The ground-state spin of Fe₈ as a ring of 8 with second-neighbour bonds

All 8 sites are Fe³⁺ (s = 5/2). H = Σ J Sᵢ·Sⱼ over 16 bonds (model values, cm⁻¹):
J = 50 on 1–2, 1–8, 2–3, 3–4, 4–5, 5–6, 6–7, 7–8
J = 30 on 1–3, 1–7, 2–4, 2–8, 3–5, 4–6, 5–7, 6–8
Without diagonalizing, which total spin from 0 to 20 has the least energy E(S)? M is the total Sᶻ.

Bounds are rounded outwards (lower ones down, upper ones up). Differences and the percentage come from the printed bounds.

Lieb–Mattis fails on the loop 1–2–3–1, with its 3 antiferromagnetic bonds. A best collinear state turns 2, 3, 6, 7 down and frustrates 1–8, 2–3, 4–5, 6–7, for an energy −4000 + 2×1250 = −1500 and |M| = 0.

S(A) sums the spins on the sites A, and a ⊗ b → c gives the sizes of two spins and of their sum. In a coupled state Sᵢ acts as gᵢS(A) (projection theorem), with g = 1 at first. Joining A to B adds the energy K times the product S(A)·S(B), where K = Σ J gᵢgⱼ over the bonds between them:
  Align S(1,3) to 5: g = 1/2, inner bonds 30×6.25 = 187.5.
  Align S(4,7) to 5: g = 1/2.
  Align S(5,8) to 5: g = 1/2.
  S(1,3) with S₂, 5 ⊗ 5/2 → 5/2: product (8.75 − 30 − 8.75)/2 = −15, K = 2×50×(1/2) = 50, energy −750; g scales by (30 − 15)/8.75 = 12/7 and −5/7.
  S(1,2,3) with S₆, 5/2 ⊗ 5/2 → 5: product (30 − 8.75 − 8.75)/2 = 6.25, K = 0, energy 0; g scales by 1/2 and 1/2.
  S(1,2,3,6) with S(5,8), 5 ⊗ 5 → 5: product (30 − 30 − 30)/2 = −15, K = 50×(3/7)×(1/2) + 30×(−5/14)×(1/2) + 30×(3/7)×(1/2) + 50×(1/2)×(1/2) + 30×(1/2)×(1/2) = 445/14, energy −6675/14; g scales by 1/2 and 1/2.
  S(1,2,3,5,6,8) with S(4,7), 5 ⊗ 5 → 0: product (0 − 30 − 30)/2 = −30, K = 30×(3/14)×(1/2) + 30×(−5/28)×(1/2) + 50×(3/14)×(1/2) + 3×50×(1/4)×(1/2) + 2×30×(1/4)×(1/2) = 225/7, energy −6750/7.
So min E ≤ 187.5 − 750 − 6675/14 − 6750/7 = −14025/7, with S = 0. A matrix-product state certifies E(0) ≤ −2192.9. Any sector with a lower bound above that is out.

Split H − 202.5M into solvable pieces and their symmetry images, whose minima add up to a lower bound. M′ is a piece's own M:
  12.5 S(1,2,3)² − 62.5M′ is least at spin 3/2: 12.5×3.75 − 62.5×(3/2) = −46.875 [8 images]
  5 S(1,5)·S(3,7) − 15M′ is least at 5 ⊗ 5 → 2: 5×(−27) − 15×2 = −165; likewise S(2,6)·S(4,8)
Bonds in several pieces get their full J: 2×25 = 50 on 1–2; 25 + 5 = 30 on 1–3 (and bonds equivalent by symmetry). The pieces' fields total 3×62.5 + 15 = 202.5 on every site. Subtract the squares' s(s+1) terms, 2625. The sum is −8×46.875 − 2×165 − 2625 = −3330, so at M = S, E(S) ≥ −3330 + 202.5S. That reaches −2192.9 at S ≈ 5.62, and excludes S ≥ 6.

A moment bound minimizes ⟨H⟩ requiring only ⟨O†O⟩ ≥ 0 for spin polynomials O of a given degree (at degree 3, scalars and vectors on connected sites), and that S² acts as S(S+1) in the moments used. Optimality adds two facts about a sector's lowest state: ⟨[H, Sᵢ·Sⱼ×Sₖ]⟩ = 0, and ⟨[O, [H, O]]⟩ ≥ 0 for O = Σ c Sᵢ·Sⱼ. Certified bounds on E(S) (costs are for S = 0), with a dash where one wasn't run:
S | multiplets | degree 1 (4 moments, <0.1 s) ≥ | degree 2 (42, <0.1 s) ≥ | + optimality (42, <0.1 s) ≥ | + degree 3 (258, 0.3 s) ≥ | trial ≤
0 | 2666 | −2474.9 | −2223.4 | −2217.8 | −2196.1 | −2192.9
1 | 7700 | −2446.1 | −2194.1 | −2188.2 | −2167.8 | −2161.8
2 | 11,900 | −2388.4 | −2135.2 | – | – | –
3 | 14,875 | −2301.9 | −2046.3 | – | – | –
4 | 16,429 | −2186.5 | −1927.6 | – | – | –
5 | 16,576 | −2042.3 | – | – | – | –
The spins not listed are already excluded.

Degree 1 removes S = 4 and 5; degree 2 removes S = 2 and 3; optimality removes S = 1. E(0) is enclosed to 3.2 cm⁻¹ (0.15% of 2192.9). So the ground state has S = 0, as the collinear state suggests. The lowest level of another spin lies between −2167.8 + 2192.9 = 25.1 and −2161.8 + 2196.1 = 34.3 cm⁻¹ higher.

Uncertified, symmetrized ⟨Sᵢ·Sⱼ⟩ at S = 0 in the last relaxation (trial state in brackets), for one bond of each symmetry class: −5.30 (−5.29) on 1–2, −0.32 (−0.33) on 1–3.